Classical Heisenberg spins on the fcc lattice, with J₁, J₂, J₄ and J₆

The infinite fcc lattice consists of the integer points (x, y, z) with x + y + z even, with metric R² = x² + y² + z². Each site has a classical unit vector S in three dimensions, and H = Σ J Sᵢ·Sⱼ, counting each pair once, with couplings labelled by symmetry class.

class | R² | example | pairs per site
1 | 2 | (0,0,0) to (1,1,0) | 6
2 | 4 | (0,0,0) to (2,0,0) | 3
4 | 8 | (0,0,0) to (2,2,0) | 6
6 | 12 | (0,0,0) to (2,2,2) | 4

Bound the ground-state energy per site, E₀, for (J₁, J₂, J₄, J₆) = (−6, 1, −5, 4), (−5, 2, 1, 1), (−8, −1, 3, 1) and (−6, 1, 1, −1).

Decimal bounds are rounded outwards (lower ones down, upper ones up). Gaps come from the printed bounds.

The Luttinger–Tisza method relaxes |S| = 1 on every site to ⟨|S|²⟩ = 1 on average. The energy is then a quadratic form in Fourier modes, so E₀ ≥ min λ(k), where λ is Λ = ½ Σ J e^(ik·r), summed over the separations r. Here k·r = ux + vy + wz.
Λ = 2J₁(cos u cos v + cos u cos w + cos v cos w) + J₂(cos 2u + cos 2v + cos 2w) + 2J₄(cos 2u cos 2v + cos 2u cos 2w + cos 2v cos 2w) + 4J₆ cos 2u cos 2v cos 2w

Symmetric points of the zone give:
k₁ = (0°, 0°, 0°): 6J₁ + 3J₂ + 6J₄ + 4J₆
k₂ = (180°, 0°, 0°): 3J₂ + 6J₄ + 4J₆ − 2J₁
k₃ = (180°, 90°, 0°): J₂ − 2J₁ − 2J₄ − 4J₆
k₄ = (90°, 90°, 90°): 6J₄ − 3J₂ − 4J₆

For (−6, 1, −5, 4), in terms of each class's mean C = ⟨Sᵢ·Sⱼ⟩, the energy per site is E = −36C₁ + 3C₂ − 30C₄ + 16C₆ ≥ −85. A squared sum of the spins a, b, c, … of a cluster is never negative, and averaging it over the cluster's symmetry images constrains these means. Brackets give the classes of its pairs. Elaborate squares can do better than simple ones, but are listed only where they match the best bound from λ.
On the square a (1,−1,0), b (0,0,0), c (2,0,0), d (1,1,0) [ab, ac, bd, cd in class 1; ad, bc in 2], ⟨|a − b − c + d|²⟩ = 4 − 8C₁ + 4C₂, so L₁ = 1 − 2C₁ + C₂ ≥ 0.
On the rectangle a (0,0,0), b (2,2,0), c (0,0,2), d (2,2,2) [ac, bd in 2; ab, cd in 4; ad, bc in 6], ⟨|a − b − c + d|²⟩ = 4 − 4C₂ − 4C₄ + 4C₆, so L₂ = 1 − C₂ − C₄ + C₆ ≥ 0. So E + 49 = 18L₁ + 15L₂ + 15(1 − C₄) + (1 + C₆) ≥ 0.
In floating point, λ = −47, 1, 7, −49 at the symmetric points. The least found is −49, at k₄.
Collinear spins at azimuth k·r on the site at r, with k = (90°, 90°, 90°), all at polar angle 90° (as whenever none is given), have C = (0, −1, 1, −1) and E = −49. So E₀ = −49. Relative to the size of the upper bound, the gaps were 73% (bonds) and 0 (squares). The lower bound used only ⟨|S|²⟩ = 1, so it holds for every mode. The uniform mode has eigenvalue −47, so at magnetization M, E ≥ −49 + 2M², and a field h ≥ 4, which adds −hM, saturates the spins.

For (−5, 2, 1, 1), E = −30C₁ + 6C₂ + 6C₄ + 4C₆ ≥ −46.
On the centred square a (0,0,0), b (2,0,0), c (1,1,0), d (0,2,0), e (2,2,0) [ac, bc, cd, ce in 1; ab, ad, be, de in 2; ae, bd in 4], ⟨|a + b − 2c + d + e|²⟩ = 8 − 16C₁ + 8C₂ + 4C₄, so L₃ = 2 − 4C₁ + 2C₂ + C₄ ≥ 0.
On the square a (0,0,0), b (2,0,0), c (0,2,0), d (2,2,0) [ab, ac, bd, cd in 2; ad, bc in 4], ⟨|b + c − a − d|²⟩ = 4 − 8C₂ + 4C₄, so L₄ = 1 − 2C₂ + C₄ ≥ 0. So E + 43/2 = 4L₂ + (15/2)L₃ + (5/2)L₄ ≥ 0.
Here λ = −14, 26, 6, −4 at the symmetric points. A numerical search suggests the line k = (q, 0, 0). Along it, with t = cos q, λ = 20t² − 20t − 14, which is least at t = 1/2, where it is −19. The least found is −19, at k = (60°, 0°, 0°). A grid of N steps along each reciprocal period misses at most B(2π/N)²/8, where B sums bounds on Λ's second derivatives in those phases. With B = 135, the grids N = 8, 64, 8192 (refined only where needed, in interval arithmetic) have the least λ = −18.1421, −18.9836, −19.0000, and so prove E₀ ≥ −28.6, −19.15, −19.0001, in 0.2 s.
Coplanar spins with k = (60°, 0°, 0°) have C = (2/3, 1/2, 0, −1/2) and E = −19. So −19.0001 ≤ E₀ ≤ −19. The gaps were 142% (bonds), 13% (squares) and 0.00053% (Luttinger–Tisza, all from the grid and rounding).

For (−8, −1, 3, 1), E = −48C₁ − 3C₂ + 18C₄ + 4C₆ ≥ −73. Better, E + 79/2 = 3L₁ + 4L₂ + (21/2)L₃ + (23/2)L₄ ≥ 0.
Here λ = −29, 35, 5, 17 at the symmetric points. A numerical search suggests the line k = (q, 0, 0). Along it, with t = cos q, λ = 30t² − 32t − 27, which is least at t = 8/15, where it is −533/15. The least found is −35.5333, at k = (57.8°, 0°, 0°). With B = 225, the grids N = 8, 64, 8192 have the least λ = −34.6274, −35.5185, −35.5333, and so prove E₀ ≥ −52.0, −35.79, −35.5334, in 0.2 s.
Coplanar spins with k = (57.8°, 0°, 0°) have C = (0.688584, 0.522638, 0.045276, −0.432086) and E ≤ −35.5333. So −35.5334 ≤ E₀ ≤ −35.5333. The gaps were 105% (bonds), 11% (squares) and 0.00028% (Luttinger–Tisza, all from the grid and rounding).

For (−6, 1, 1, −1), E = −36C₁ + 3C₂ + 6C₄ − 4C₆ ≥ −49. Better, E + 31 = 15L₁ + 6L₄ + 6(1 − C₁) + 4(1 − C₆) ≥ 0.
Here λ = −31, 17, 15, 7 at the symmetric points. The least found is −31, at k₁.
Collinear spins with k = (0°, 0°, 0°) have C = (1, 1, 1, 1) and E = −31. So E₀ = −31. The gaps were 58% (bonds) and 0 (squares).